Dicke model of 2 + 1 qubits with a diamagnetic term

Qubits with Pauli matrices X, Y, Z form groups of N = 2 and 1, and Σₛ sums over group s. They couple to an untruncated mode through q = a + a† and yₛ = ΣₛXᵢ/√Nₛ. In units of a's quantum,
H = a†a + 0.5Σ₁Zᵢ + 0.75Σ₂Zᵢ + 0.1q² + 0.25qy₁ + 0.6qy₂.
Enclose the ground energy E over all spin sectors, and ⟨q²⟩.

Bounds and percentage ranges are rounded outwards (lower ends down, upper ends up), and product states' energies are rounded up. Gaps and percentage errors come from the printed numbers.

With |A|² = A†A, a†a = |a − a†|²/4 + q²/4 − 1/2, so the commuting coordinates x = (q, y₁, y₂) have the potential xᵀKx/4, with K = [1.4, 0.5, 1.2; 0.5, 0, 0; 1.2, 0, 0]. The qubits' splittings are Δ = 1, 1.5. If each group were an oscillator (Holstein–Primakoff), the squared frequencies would be the eigenvalues of diag(1, 1, 1.5)(K + diag(0, 1, 1.5)), so z³ − 4.65z² + 4.39z − 0.4275 = 0 and z ≈ 0.110, 1.15, 3.39. The unrounded roots estimate E as (Σ√z − 3.5)/2 − 1.75 ≈ −1.8778. A product state with ⟨X⟩ = 0, 0, and each mode in its best Gaussian state, gives E ≤ −1.6583. Ritz's method on 186 permutation-symmetric states about it gives E ≤ −1.8186, a gain of C ≈ 0.160.

From below, subtract |A|²/4 for one operator A on each mode and each qubit, as if the ground state were a Gaussian in x.
For a: A = (a − a†) + 1.03q + 0.27y₁ + 0.52y₂. Its commutator leaves (1.03 − 1)/2 = 0.015.
For a qubit of group 1: A = −icY + 1.04(X − y₁/√2) + (0.26q + 0.99y₁ − 0.06y₂)/√2. Its own X has the weight 1.04 + (0.99 − 1.04)/2 = 1.015, so c = 1/1.015 ≈ 0.98522 makes the commutator supply 0.5Z. In the sum over the group, Σ(X − y/√N)² = N − y² and its cross terms cancel, so the group costs 2(c² + 1.04²)/4 ≤ 1.0262.
For the single qubit: A = −icY + 0.52q − 0.06y₁ + 1.31y₂, with c = 1.5/1.31. Adding 1.42²(y₂² − 1)/4 = 0 makes its cost (c² + 1.42²)/4 ≤ 0.8319.
Let W's rows be the linear forms in x that end each A. What is left of K is
K + diag(0, 1.04², 1.42²) − WᵀW = [0.0011, −0.0043, −0.0012; −0.0043, 0.025, −0.0024; −0.0012, −0.0024, 0.0263].
That is positive semidefinite, with the nonzero pivots 0.0011, 0.0082, 0.019, so E ≥ 0.015 − 1.0262 − 0.8319 = −1.8431.

With more digits, and with parts of W left out:
restriction | lower bound | gap/C | time
no x in the mode's A (adiabatic) | −2.251 | 2.7 | 10 ms
W diagonal | −2.643 | 5.2 | 10 ms
no q in the qubits' A | −1.981 | 1.0 | 10 ms
no y in the mode's A | −1.949 | 0.82 | 10 ms
no restriction | −1.8285 | 0.062 | 10 ms
The oscillator estimate is too low by 30% to 37% of C.

Re-optimized squares give H + 0.05q² ≥ −1.7662 and H − 0.05q² ≥ −1.903. Subtracting E ≤ −1.8186 and dividing shows 1.048 ≤ ⟨q²⟩ ≤ 1.688 in the ground state, where a's vacuum has 1.

With one thing changed, and C taken afresh in each row:
change | product state's ⟨X⟩ | its energy | oscillator estimate | E | gap/C
mode–qubit couplings × 0.25 | 0, 0 | −1.658392 | −1.667140 | [−1.667086, −1.667063] | 0.0027
× 0.5 | 0, 0 | −1.65839 | −1.69540 | [−1.69438, −1.69398] | 0.011
× 0.75 | 0, 0 | −1.6583 | −1.7519 | [−1.7447, −1.7422] | 0.030
× 1.5 | 0.657, 0.892 | −1.947 | unstable | [−2.211, −2.126] | 0.47
× 2 | 0.874, 0.971 | −2.844 | unstable | [−3.060, −2.892] | 3.5
each N × 4 | 0, 0 | −6.9083 | −7.1278 | [−7.1070, −7.0988] | 0.043
each N × 20 | 0, 0 | −34.9083 | −35.1278 | [−35.1223, −35.1185] | 0.018